A local average in the hard-core lattice gas on the hyperhoneycomb lattice with two types of bond

The infinite hyperhoneycomb lattice has sites A, B, C and D in each cell (x,y,z). With a bare letter meaning cell 0, the bonds of type 1 are the translates of A–B, A–B(0,−1,0), C–D and C–D(−1,0,0); those of type 2 are the translates of A–D(0,0,−1) and B–C. Each site holds n = 0 or 1 particles. The Boltzmann weight has a factor (1 − nᵢnⱼ) for each bond of type 1 and 2^(nᵢnⱼ) for each bond of type 2. Bound ⟨nᵢ⟩ on site C, averaged over the lattice's symmetries, in any periodic Gibbs state.

Bounds are rounded outwards (lower ones down, upper ones up), and the gaps between them come from the printed numbers.

Averaging over lattice symmetries keeps a state Gibbs. In a Gibbs state any finite set of free sites has Boltzmann probabilities given its boundary (the Dobrushin–Lanford–Ruelle equations), but the boundary's distribution is unknown. So any quantity's average lies between its least and greatest conditional mean, and terms that average to zero by symmetry may be added to it first. The tables give these conditional means, with one boundary state for each distinct row of means, and in each ⟨X⟩ is the wanted average. Boundary states that break an exclusion, or leave the free sites no allowed state, cannot occur and are left out.

Let site 0 = A be free, with the boundary 1 = B, 2 = B(0,−1,0), 3 = D(0,0,−1). Take X = n₀, Y = (n₁ + n₂)/2 and V = n₃. By symmetry ⟨X⟩ = ⟨Y⟩ and ⟨Y⟩ = ⟨V⟩.
boundary | odds 0:1 | X | Y | V | X − (1/2)(X − Y) | X − (1/4)(X − Y) + (1/8)(Y − V)
000 | 1:1 | 1/2 | 0 | 0 | 1/4 | 3/8
001 | 1:2 | 2/3 | 0 | 1 | 0.333 | 3/8
010 | 1:0 | 0 | 1/2 | 0 | 1/4 | 0.188
011 | 1:0 | 0 | 1/2 | 1 | 1/4 | 0.063
110 | 1:0 | 0 | 1 | 0 | 0.500 | 3/8
111 | 1:0 | 0 | 1 | 1 | 0.500 | 0.250
X − (1/2)(X − Y) is least at 000, 010 and 011, so ⟨X⟩ ≥ 1/4. X − (1/4)(X − Y) + (1/8)(Y − V) is greatest at 000, 001 and 110, so ⟨X⟩ ≤ 3/8.

Let sites 0 = B(0,−1,0) and 1 = A be free, with the boundary 2 = A(0,−1,0), 3 = C(0,−1,0), 4 = B, 5 = D(0,0,−1). Take X = (n₀ + n₁)/2, Y = (n₂ + n₄)/2 and V = (n₃ + n₅)/2. By symmetry ⟨X⟩ = ⟨Y⟩ and ⟨X⟩ = ⟨V⟩.
boundary | odds 00:01:10 | X | Y | V | X − (3/10)(X − Y) + (1/20)(X − V) | X − (1/7)(X − Y) + (1/7)(X − V)
0000 | 1:1:1 | 1/3 | 0 | 0 | 1/4 | 1/3
0001 | 1:2:1 | 3/8 | 0 | 1/2 | 0.256 | 0.304
0010 | 1:0:1 | 1/4 | 1/2 | 0 | 0.338 | 0.321
0011 | 1:0:1 | 1/4 | 1/2 | 1/2 | 0.313 | 0.250
0101 | 1:2:2 | 2/5 | 0 | 1 | 1/4 | 0.257
0110 | 1:0:2 | 1/3 | 1/2 | 1/2 | 0.375 | 1/3
0111 | 1:0:2 | 1/3 | 1/2 | 1 | 0.350 | 0.262
1010 | 1:0:0 | 0 | 1 | 0 | 0.300 | 0.143
1011 | 1:0:0 | 0 | 1 | 1/2 | 0.275 | 0.071
1111 | 1:0:0 | 0 | 1 | 1 | 1/4 | 0
X − (3/10)(X − Y) + (1/20)(X − V) is least at 0000, 0101 and 1111, so ⟨X⟩ ≥ 1/4. X − (1/7)(X − Y) + (1/7)(X − V) is greatest at 0000 and 0110, so ⟨X⟩ ≤ 1/3.

Let sites 0 = A, 1 = B and 2 = A(0,1,0) be free, with the boundary 3 = B(0,−1,0), 4 = D(0,0,−1), 5 = C, 6 = B(0,1,0), 7 = D(0,1,−1). Take X = (n₀ + n₂)/2, Y = n₁, V = n₅ and W = (n₃ + n₆)/2. By symmetry ⟨X⟩ = ⟨Y⟩, ⟨X⟩ = ⟨V⟩ and ⟨Y⟩ = ⟨W⟩.
boundary | odds 000:001:010:100:101 | X | Y | V | W | X − (9/16)(X − Y) + (1/32)(X − V) − (3/32)(Y − W) | X − (25/37)(X − Y) + (3/37)(X − V) + (5/37)(Y − W)
00000 | 1:1:1:1:1 | 2/5 | 1/5 | 0 | 0 | 9/32 | 12/37
00001 | 1:2:1:1:2 | 1/2 | 1/7 | 0 | 0 | 0.301 | 0.319
00010 | 1:0:1:1:0 | 1/6 | 1/3 | 0 | 1/2 | 9/32 | 0.270
00100 | 1:1:2:1:1 | 1/3 | 1/3 | 1 | 0 | 9/32 | 12/37
00101 | 1:2:2:1:2 | 7/16 | 1/4 | 1 | 0 | 0.291 | 0.299
00110 | 1:0:2:1:0 | 1/8 | 1/2 | 1 | 1/2 | 0.309 | 0.307
01001 | 1:2:1:2:4 | 3/5 | 1/10 | 0 | 0 | 0.328 | 12/37
01010 | 1:0:1:2:0 | 1/4 | 1/4 | 0 | 1/2 | 9/32 | 0.236
01101 | 1:2:2:2:4 | 6/11 | 2/11 | 1 | 0 | 0.310 | 0.287
01110 | 1:0:2:2:0 | 1/5 | 2/5 | 1 | 1/2 | 0.297 | 0.257
10010 | 1:0:1:0:0 | 0 | 1/2 | 0 | 1 | 0.328 | 0.270
10110 | 1:0:2:0:0 | 0 | 2/3 | 1 | 1 | 0.375 | 12/37
X − (9/16)(X − Y) + (1/32)(X − V) − (3/32)(Y − W) is least at 00000, 00010 and two other rows, so ⟨X⟩ ≥ 9/32. X − (25/37)(X − Y) + (3/37)(X − V) + (5/37)(Y − W) is greatest at 00000, 00100 and two other rows, so ⟨X⟩ ≤ 12/37.

Using every such identity gives a linear program for the boundary states' probabilities. Each row below adds one set of free sites, which replaces any that it contains. Gaps are relative to |⟨nᵢ⟩|, which is 0.297 at the last row's midpoint.
region added | unknowns | ⟨nᵢ⟩ ≥ | ⟨nᵢ⟩ ≤ | gap | time
each single site | 6 | 0.250 | 0.375 | 42% | <0.01 s
D(0,0,−1), A | 6 | 0.250 | 0.375 | 42% | <0.01 s
B(0,−1,0), A | 16 | 0.259 | 0.334 | 25% | 0.01 s
A, B, A(0,1,0) | 26 | 0.285 | 0.316 | 10% | 0.02 s
B(0,−1,0), C(0,−1,0), A | 44 | 0.285 | 0.316 | 10% | 0.03 s
A, B, C, A(0,1,0) | 30 | 0.285 | 0.316 | 10% | 0.01 s
D(0,0,−1), D(0,1,−1), A, B, A(0,1,0) | 78 | 0.288 | 0.314 | 8.8% | 0.04 s
D(−1,0,0), A, B, C, D, A(0,1,0) | 103 | 0.289 | 0.312 | 7.7% | 0.05 s
A, B, C, A(0,1,0), B(0,1,0), C(0,1,0), A(0,2,0) | 231 | 0.2930 | 0.3015 | 2.9% | 0.2 s
A, B, A(0,1,0), B(0,1,0), C(0,1,0), A(0,2,0), B(0,2,0), A(0,3,0) | 639 | 0.2941 | 0.2998 | 1.9% | 2 s

In row 8, the range is [0.108, 0.601] from one region and its own symmetries alone, [0.284, 0.317] with identities between single sites and [0.289, 0.312] with those between pairs. The largest shifts, in total variation, that each neighbour alone can cause in a site's distribution sum to as much as 2×2/3 + 1/6 = 1.50, so Dobrushin's criterion does not apply. With the weight 2^(nᵢnⱼ) changed to w^(nᵢnⱼ), row 8 gives [0.277, 0.293] at w = 5/4, [0.282, 0.300] at w = 3/2, [0.298, 0.333] at w = 3 and [0.308, 0.367] at w = 5.